Bounds on the magnetization curve of the spin-1/2 Heisenberg antiferromagnet on the simplex-decorated kagome lattice, J = (1, 2/3, 1, 1/2)

Spins 1/2 sit on the infinite kagome lattice with every site replaced by a fully connected group of sites, one for each of its bonds. Its 2D cell has twelve sites (A1 to A12), and A6(−1,1) is A6 shifted by (−1,1) cells. Each cell's 24 bonds form four symmetry classes:
class 1, J₁ = 1: A1–A3, A2–A5, A4–A8, A6–A12, A7–A10, A9–A11 (making dimers)
class 2, J₂ = 2/3: A1–A5, A2–A3, A4–A6, A7–A9, A8–A12, A10–A11 (making dimers)
class 3, J₃ = 1: A1–A2, A3–A5, A4–A12, A6–A8, A7–A11, A9–A10 (making dimers)
class 4, J₄ = 1/2: A1–A7, A2–A6(−1,1), A3–A4, A5–A9(0,1), A8–A10, A11–A12(−1,0) (making dimers)
H = Σ J Sᵢ·Sⱼ − h Σ Sᶻᵢ counts each bond once, with ħ = 1. Bound the ground-state energy per site e at every h ≥ 0, and the field h* at which all spins become polarized.

Decimal bounds and ranges are rounded outwards (lower ends down, upper ends up). Gaps come from the rounded bounds.

Let c₁, c₂, c₃, c₄ be the mean of ⟨S·S⟩ over each class, and m that of ⟨Sᶻ⟩. Then e = (1/2)c₁ + (1/3)c₂ + (1/2)c₃ + (1/4)c₄ − hm. A piece with total spin T has Tᶻ ≤ T, so any rising line under its levels, plotted against T, is an operator inequality in Tᶻ. Averaged over the piece's symmetry copies, it holds for these means in any state. S₁, S₂, … are a piece's spins as listed, and a sum of spins shares its letter with its quantum number.

The bond A1–A3 has levels −3/4, 1/4 at T = 0, 1, so c₁ ≥ max[−3/4, 2m − 3/4].
The bond A1–A5 likewise gives c₂ ≥ max[−3/4, 2m − 3/4].
The bond A1–A2 likewise gives c₃ ≥ max[−3/4, 2m − 3/4].
The bond A1–A7 likewise gives c₄ ≥ max[−3/4, 2m − 3/4].
(a) On the triangle {A1, A2, A5}, T = S₁+S₂+S₃ gives S₁·S₂ + S₁·S₃ + S₂·S₃ = (1/2)T(T+1) − 9/8. Its lowest level for each T is −3/4, 3/4 at T = 1/2, 3/2, and Tᶻ averages to 3m. So
  c₁ + c₂ + c₃ ≥ max[−3/4, (9/2)m − 3/2].
(b) On the 5-site piece {A1, A7, A2, A3, A5}, K = S₃+S₄+S₅, L = S₂+K and T = S₁+L give 3S₁·L + S₃·S₄ + S₃·S₅ + S₄·S₅ = (3/2)T(T+1) − (3/2)L(L+1) + (1/2)K(K+1) − 9/4. Its lowest level for each T is −15/4, −15/4, 15/4 at T = 1/2, 3/2, 5/2, and Tᶻ averages to 5m. So
  4c₁ + 4c₂ + 4c₃ + 3c₄ ≥ max[−15/4, (75/2)m − 15].

Minimizing e under these, with c₁ ≤ 1/4, c₂ ≤ 1/4, c₃ ≤ 1/4, c₄ ≤ 1/4 and |m| ≤ 1/2, gives a broken line:
h | optimal c₁, c₂, c₃, c₄ | optimal m | e ≥
0 to 2/3 | −1/2, 1/4, −1/2, −1/4 | 1/8 | −23/48 − (1/8)h
2/3 to 8/3 | −3/8, 3/32, −3/8, −3/8 | 3/16 | −7/16 − (3/16)h
above 8/3 | 1/4, 1/4, 1/4, 1/4 | 1/2 | 19/48 − (1/2)h
As e is concave in h, and its slope is at least −1/2, only the corners need proof, each by a positive combination of the inequalities:
  h = 0: e = (1/6)(−c₂) + (1/6)(c₁ + c₂ + c₃) + (1/12)(4c₁ + 4c₂ + 4c₃ + 3c₄) ≥ −1/24 − 1/8 − 5/16 = −23/48
  h = 2/3: e = (1/6)(c₁ − 2m) + (1/6)(c₃ − 2m) + (1/12)(4c₁ + 4c₂ + 4c₃ + 3c₄) ≥ −1/8 − 1/8 − 5/16 = −9/16
  h = 8/3: e = (1/6)(c₁ − 2m) + (1/6)(c₃ − 2m) + (1/4)(c₄ − 2m) + (1/6)(2c₁ + 2c₂ + 2c₃ − 9m) ≥ −1/8 − 1/8 − 3/16 − 1/2 = −15/16

Trial states give upper bounds. In the cone state the spins have azimuth 0° at A1, 180° at A2, 180° at A3, 0° at A4, 0° at A5, 0° at A6, 180° at A7, 180° at A8, 180° at A9, 0° at A10, 0° at A11, 180° at A12 in every cell, and one polar angle θ. So e ≤ −(11/48) sin²θ + (19/48) cos²θ − (1/2)h cos θ, which is least at cos θ = (2/5)h, up to 1.
State 1 has each class-1 bond at its lowest level with T = Tᶻ = 0: c₁ = −3/4, c₂ = 0, c₃ = 0, c₄ = 0 and m = 0, so e ≤ −3/8.
State 2 has all spins up: c₁ = 1/4, c₂ = 1/4, c₃ = 1/4, c₄ = 1/4 and m = 1/2, so e ≤ 19/48 − (1/2)h.

The pieces are added one at a time below. Gaps are relative to 0.375, the size of the trial energy at h = 0. The last column is what the inequalities allow once e is at most the trial energy, before that is rounded.
h | e ≥ from bonds | with (a) | with (b) | e ≤ | gap | m over its saturated value
0 | −1.188 | −0.605 | −0.480 | −0.375 (state 1) | 28% | ≤ 0.43
0.5 | −1.188 | −0.605 | −0.542 | −0.375 (state 1) | 45% | ≤ 0.52
1 | −1.188 | −0.667 | −0.625 | −0.375 (state 1) | 67% | ≤ 0.68
1.5 | −1.188 | −0.744 | −0.719 | −0.454 (cone) | 71% | ≤ 0.83
2 | −1.188 | −0.827 | −0.813 | −0.629 (cone) | 49% | 0.15 to 0.93
2.5 | −1.188 | −0.910 | −0.907 | −0.854 (state 2) | 14% | 0.31 to 1.00

Above h = 8/3 the lower bound equals the polarized state's energy, so h* ≤ 8/3. The cone is lower than that state up to h = 5/2. So 2.500 ≤ h* ≤ 2.667.